Ground-state bootstrap of a soft mode with three components

On the whole of ℝ³, with ħ = 1, H = ½(p_x² + p_y² + p_z²) + V and
  V = −0.5(x² + y² + z²) − 0.5(x² + y² + z²)² + 3(x²y² + x²z² + y²z²) + 0.25(x² + y² + z²)³ − xyz.
Bound the ground energy E₀ on both sides.

Bounds, including derived ones, are rounded outwards (lower ones down, upper ones up). Widths, growth factors and percentages come from the printed numbers, and keep two significant digits.

Expanded, V = 0.25x⁶ + 0.75x⁴y² + 0.75x⁴z² + 0.75x²y⁴ + 1.5x²y²z² + 0.75x²z⁴ + 0.25y⁶ + 0.75y⁴z² + 0.75y²z⁴ + 0.25z⁶ − 0.5x⁴ + 2x²y² + 2x²z² − 0.5y⁴ + 2y²z² − 0.5z⁴ − xyz − 0.5x² − 0.5y² − 0.5z². The ground state is invariant under (y, z) → (−y, −z), (x, z) → (−x, −z), (y, z) → (z, y) and (x, y) → (y, x). The partial derivatives of V are
  V_x = 1.5x⁵ + 3x³y² + 3x³z² + 1.5xy⁴ + 3xy²z² + 1.5xz⁴ − 2x³ + 4xy² + 4xz² − yz − x
  V_y = 1.5x⁴y + 3x²y³ + 3x²yz² + 1.5y⁵ + 3y³z² + 1.5yz⁴ + 4x²y − 2y³ + 4yz² − xz − y
  V_z = 1.5x⁴z + 3x²y²z + 3x²z³ + 1.5y⁴z + 3y²z³ + 1.5z⁵ + 4x²z + 4y²z − 2z³ − xy − z
Stationarity, ⟨[H, O]⟩ = 0, gives
  O = xp_x: ⟨p_x²⟩ = 1.5⟨x⁶⟩ + 3⟨x⁴y²⟩ + 3⟨x⁴z²⟩ + 1.5⟨x²y⁴⟩ + 3⟨x²y²z²⟩ + 1.5⟨x²z⁴⟩ − 2⟨x⁴⟩ + 4⟨x²y²⟩ + 4⟨x²z²⟩ − ⟨xyz⟩ − ⟨x²⟩
So E₀ = ⟨ε⟩, with ε = x⁶ + 3x⁴y² + 3x⁴z² + 3x²y⁴ + 6x²y²z² + 3x²z⁴ + y⁶ + 3y⁴z² + 3y²z⁴ + z⁶ − 1.5x⁴ + 6x²y² + 6x²z² − 1.5y⁴ + 6y²z² − 1.5z⁴ − 2.5xyz − x² − y² − z².

Every state has ⟨O†O⟩ ≥ 0, and the ground state also has ⟨O†[H, O]⟩ ≥ 0, as O cannot lower its energy. For O = ∂_x + W, with a polynomial W, these are ⟨P⟩ ≥ 0 and ⟨N⟩ ≥ 0, where
  P = xV_x + W² − W_x, N = ½V_xx − 2WV_x + 0.5|∇W|², and likewise in the other variables.

From below:
  O = ∂_x + 0.82x − 0.07yz + 0.07x³ + xy² + xz²: P₁ = 1.5049x⁶ + 3.14x⁴y² + 3.14x⁴z² + 2.5x²y⁴ + 5x²y²z² + 2.5x²z⁴ − 0.0098x³yz − 0.14xy³z − 0.14xyz³ − 1.8852x⁴ + 5.64x²y² + 5.64x²z² + 0.0049y²z² − 1.1148xyz − 0.5376x² − y² − z² − 0.82
  O = ∂_y + 0.82y − 0.07xz + x²y + 0.07y³ + yz²: P₂ = 2.5x⁴y² + 3.14x²y⁴ + 5x²y²z² + 1.5049y⁶ + 3.14y⁴z² + 2.5y²z⁴ − 0.14x³yz − 0.0098xy³z − 0.14xyz³ + 5.64x²y² + 0.0049x²z² − 1.8852y⁴ + 5.64y²z² − 1.1148xyz − x² − 0.5376y² − z² − 0.82
  O = ∂_z + 0.82z − 0.07xy + x²z + y²z + 0.07z³: P₃ = 2.5x⁴z² + 5x²y²z² + 3.14x²z⁴ + 2.5y⁴z² + 3.14y²z⁴ + 1.5049z⁶ − 0.14x³yz − 0.14xy³z − 0.0098xyz³ + 0.0049x²y² + 5.64x²z² + 5.64y²z² − 1.8852z⁴ − 1.1148xyz − x² − y² − 0.5376z² − 0.82
  ε − 0.5P₁ − 0.5P₂ − 0.5P₃ = 0.24755x⁶ + 0.18x⁴y² + 0.18x⁴z² + 0.18x²y⁴ − 1.5x²y²z² + 0.18x²z⁴ + 0.24755y⁶ + 0.18y⁴z² + 0.18y²z⁴ + 0.24755z⁶ + 0.1449x³yz + 0.1449xy³z + 0.1449xyz³ − 0.5574x⁴ + 0.35755x²y² + 0.35755x²z² − 0.5574y⁴ + 0.35755y²z² − 0.5574z⁴ − 0.8278xyz + 0.2688x² + 0.2688y² + 0.2688z² + 1.23
This is 1.17 plus a sum of squares, whose exact Gram blocks have sizes 4, 4, 5 and 5.
Hence E₀ ≥ 1.17.

From above:
  O = ∂_x + 4.2x: N₄ = −12.6x⁶ − 25.2x⁴y² − 25.2x⁴z² − 12.6x²y⁴ − 25.2x²y²z² − 12.6x²z⁴ + 20.55x⁴ − 29.1x²y² − 29.1x²z² + 0.75y⁴ + 1.5y²z² + 0.75z⁴ + 8.4xyz + 5.4x² + 2y² + 2z² + 8.32
  O = ∂_y + 4.2y: N₅ = −12.6x⁴y² − 25.2x²y⁴ − 25.2x²y²z² − 12.6y⁶ − 25.2y⁴z² − 12.6y²z⁴ + 0.75x⁴ − 29.1x²y² + 1.5x²z² + 20.55y⁴ − 29.1y²z² + 0.75z⁴ + 8.4xyz + 2x² + 5.4y² + 2z² + 8.32
  O = ∂_z + 4.2z: N₆ = −12.6x⁴z² − 25.2x²y²z² − 25.2x²z⁴ − 12.6y⁴z² − 25.2y²z⁴ − 12.6z⁶ + 0.75x⁴ + 1.5x²y² − 29.1x²z² + 0.75y⁴ − 29.1y²z² + 20.55z⁴ + 8.4xyz + 2x² + 2y² + 5.4z² + 8.32
  −ε − 0.09N₄ − 0.09N₅ − 0.09N₆ = 0.134x⁶ + 0.402x⁴y² + 0.402x⁴z² + 0.402x²y⁴ + 0.804x²y²z² + 0.402x²z⁴ + 0.134y⁶ + 0.402y⁴z² + 0.402y²z⁴ + 0.134z⁶ − 0.4845x⁴ − 0.897x²y² − 0.897x²z² − 0.4845y⁴ − 0.897y²z² − 0.4845z⁴ + 0.232xyz + 0.154x² + 0.154y² + 0.154z² − 2.2464
This is −2.9 plus a sum of squares, whose exact Gram blocks have sizes 4, 5, 5 and 4.
Hence E₀ ≤ 2.9.

Give weight 1 to x, y and z and weight 3 to each momentum. Both conditions, for all O up to a total weight, and stationarity, for products of two such O, form a semidefinite program in the moments. Its least and greatest ⟨H⟩ bound E₀, and its duals are checked exactly. The width between the bounds is relative to the zero-point energy, E₀ − min V ≈ 2.53.

constraints | free moments | lower | upper | width | seconds
⟨V⟩ with position moments only | 8 | −1.0671 | none | — | 0.03
weight 3, without ⟨O†[H, O]⟩ ≥ 0 | 8 | 1.18 | none | — | 0.05
weight 3 (23 operators) | 11 | 1.18 | 2.70 | 0.60 | 0.07
weight 4 (47 operators) | 22 | 1.379 | 1.68 | 0.12 | 0.2
weight 5 (86 operators) | 38 | 1.4560 | 1.484 | 0.011 | 0.5
weight 6 (150 operators) | 59 | 1.46010 | 1.4618 | 6.7×10⁻⁴ | 1
weight 7 (249 operators) | 92 | 1.4604928 | 1.4605029 | 4.0×10⁻⁶ | 5
weight 8 (393 operators) | 137 | 1.46049652 | 1.46049674 | 8.7×10⁻⁸ | 30

Trial states give E₀ ≤ 1.59 (Hartree product) and E₀ ≤ 1.46049667 (24 oscillator states a variable). The bootstrap's upper bound passes the first at weight 5.

With constraints left out at weight 6, each bound's distance from the opposite end of the best interval, [1.46049652, 1.46049667], grows by the factor in brackets:

restriction | lower | upper
momenta appear in no product | 1.442 (×47) | 2.46 (×770)
no product of two momenta | 1.45991 (×1.5) | 1.4625 (×1.5)
⟨O†O⟩ only without momenta | 1.16 (×760) | 1.85 (×300)
⟨O†[H, O]⟩ ≥ 0 only to weight 5, stationarity kept | 1.4586 (×4.8) | 1.4650 (×3.5)
⟨O†O⟩ only to weight 5 | 1.4591 (×3.5) | 1.4698 (×7.1)

The same constraints bound other means. The further columns are uncertified.

mean of | certified at weight 6 | a loose optimum at weight 3, without ⟨O†[H, O]⟩ ≥ 0 | Hartree product state
x² | [0.3087, 0.3099] | 0.46 | 0.28
x²y² | [0.07611, 0.07631] | 0.043 | 0.078
x⁴ | [0.2743, 0.2763] | 0.55 | 0.22
p_x² | [0.87845, 0.87938] | 0.92 | 0.91

The covariance of x² and y² is in [−0.01993, −0.01898], so they are anticorrelated. A Gaussian with variances 0.27, 0.27 and 0.27 gives E₀ ≤ 1.610, above the best upper bound by 5.9% of the zero-point energy. The harmonic approximation min V + ½Σω, with min V ≈ −1.067 and ω ≈ 3.00, 3.30, 3.41, gives 3.788, which is provably too high.